Heat-bath dynamics of sequences of 5 letters with forbidden neighbours

Each site of an infinite chain holds one of a, b, c, d, e. There may be no string ee. All allowed configurations have equal weight. At rate 1 each site is redrawn given all the others. Bound the generator's gap Δ in equilibrium.

All bounds are rounded outwards (lower ones down, upper ones up). The percentage width comes from the printed bounds, as does the percentage after “at least”, which is rounded down.

Minus the generator is H = Σhᵢ, with projectors hᵢ = 1 − (conditional average over site i). In each context, with a dot for that site, the odds of a:b:c:d:e are
1:1:1:1:1 in a·a a·b a·c a·d b·a b·b b·c b·d c·a c·b c·c c·d d·a d·b d·c d·d
1:1:1:1:0 in a·e b·e c·e d·e e·a e·b e·c e·d e·e
The moves connect all fillings of 2 or more sites, so only constants are invariant.

Path coupling gives Δ ≥ κ if a one-site difference between two copies always heals faster, by κ, than it spreads. The same update rule extends to forbidden configurations, so the copies may pass through those. The difference heals at rate 1, and spreads at the total variation by which it shifts a neighbour's law. When the site beyond is a, b, c, d, e, that is:
difference | either side | worst total
a/b | 0, 0, 0, 0, 0 | 0
a/c | 0, 0, 0, 0, 0 | 0
a/d | 0, 0, 0, 0, 0 | 0
a/e | 1/5, 1/5, 1/5, 1/5, 0 | 2/5
b/c | 0, 0, 0, 0, 0 | 0
b/d | 0, 0, 0, 0, 0 | 0
b/e | 1/5, 1/5, 1/5, 1/5, 0 | 2/5
c/d | 0, 0, 0, 0, 0 | 0
c/e | 1/5, 1/5, 1/5, 1/5, 0 | 2/5
d/e | 1/5, 1/5, 1/5, 1/5, 0 | 2/5
So κ = 1 − 2/5 = 3/5.

H² is H plus anticommutators, and only nearby ones can be negative. They obey {hᵢ,hⱼ} ≥ −c(hᵢ + hⱼ), with c the largest canonical correlation below 1 between the two sites, given the rest. The leading cases, one for each nonzero value:
context | joint weights | c²
a··a | [[1,1,1,1,1], [1,1,1,1,1], [1,1,1,1,1], [1,1,1,1,1], [1,1,1,1,0]] | 1/25
So c ≤ 1/5: H² ≥ (1 − 2c)H gives Δ ≥ 3/5.

The transfer matrix on a, b, c, d, e is [[1,1,1,1,1], [1,1,1,1,1], [1,1,1,1,1], [1,1,1,1,1], [1,1,1,1,0]]. From x³(x² − 4x − 4) = 0 its top eigenvalue is 2 + 2√2, with eigenvector (1, 1, 1, 1, 0.8284). Unrounded, these give P(a) = 0.2134, P(b) = 0.2134, P(c) = 0.2134, P(d) = 0.2134, P(e) = 0.1464.

Upper bounds. A test function Σₓe^(ikx)uₓ gives Δ ≤ f/S, its Dirichlet form over its variance, per site. Below, [w] is 1 where the string w occurs and 0 elsewhere. For u = [e] at k = π, f sums probability × rate × |change|² over one direction of each move that contributes: (e→a) 0.14645 × 1/5 × 1; (e→b) 0.14645 × 1/5 × 1; (e→c) 0.14645 × 1/5 × 1; (e→d) 0.14645 × 1/5 × 1. S is the Fourier sum of the covariances at all distances, and both come from unrounded values. The best few distinct bounds from each length of string, with k the best multiple of π/2 or π/3 for each u:
u | mean | covariance at distance 0, 1, … | k | S | f | Δ ≤
[a] | 0.213 | 0.168, −0.00134, 0.000230 | π | 0.1711 | 0.1674 | 0.979
[e] | 0.146 | 0.125, −0.0214, 0.00368 | π | 0.1768 | 0.1172 | 0.663
[a] − [b] | 0 | 0.427, 0, 0 | 0 | 0.427 | 0.427 | 1
[a] − [e] | 0.0669 | 0.355, −0.0335, 0.00575 | π | 0.436 | 0.343 | 0.787
[aa] | 0.0442 | 0.0422, 0.00720, −0.0000575 | 0 | 0.0565 | 0.0846 | 1.50
[ae] | 0.0366 | 0.0353, −0.00134, 0.000230 | π | 0.0385 | 0.0567 | 1.48
Optimizing u on 2, 3, 4 sites (19, 92, 444 parameters, 0.8 s) gives Δ ≤ 0.663, 0.660, 0.660 at k = π.

Lower bounds. Let εₘ be the least nonzero level of m consecutive terms with the worst fixed boundary. Terms more than 1 apart commute, so their products are ≥ 0, and ‖h‖ ≤ 1. Squaring the block and adding its translates, as Knabe did, then gives Δ ≥ (mεₘ − 1)/(m − 1). Gosset and Mozgunov's weights j(m + 1 − j) on the terms give (25/18)(ε₃ − 3/10) at m = 3. A semidefinite program also finds a γ for which H² − γH splits into positive m-term pieces and positive distant products, so Δ ≥ γ.
m | largest matrix | εₘ ≥ | that boundary | Knabe | Gosset–Mozgunov | unknowns in the program | γ | seconds
2 | 24 | 4/5 | a…a | 3/5 | 3/5 | 214 | 0.600 | 0.1
3 | 116 | 0.7405 | a…a | 0.610 | 0.611 | – | not run | 0.07

So 0.611 ≤ Δ ≤ 0.660, a width of 7.4% of the upper bound. The level ε₃ exceeds Δ by at least 12%.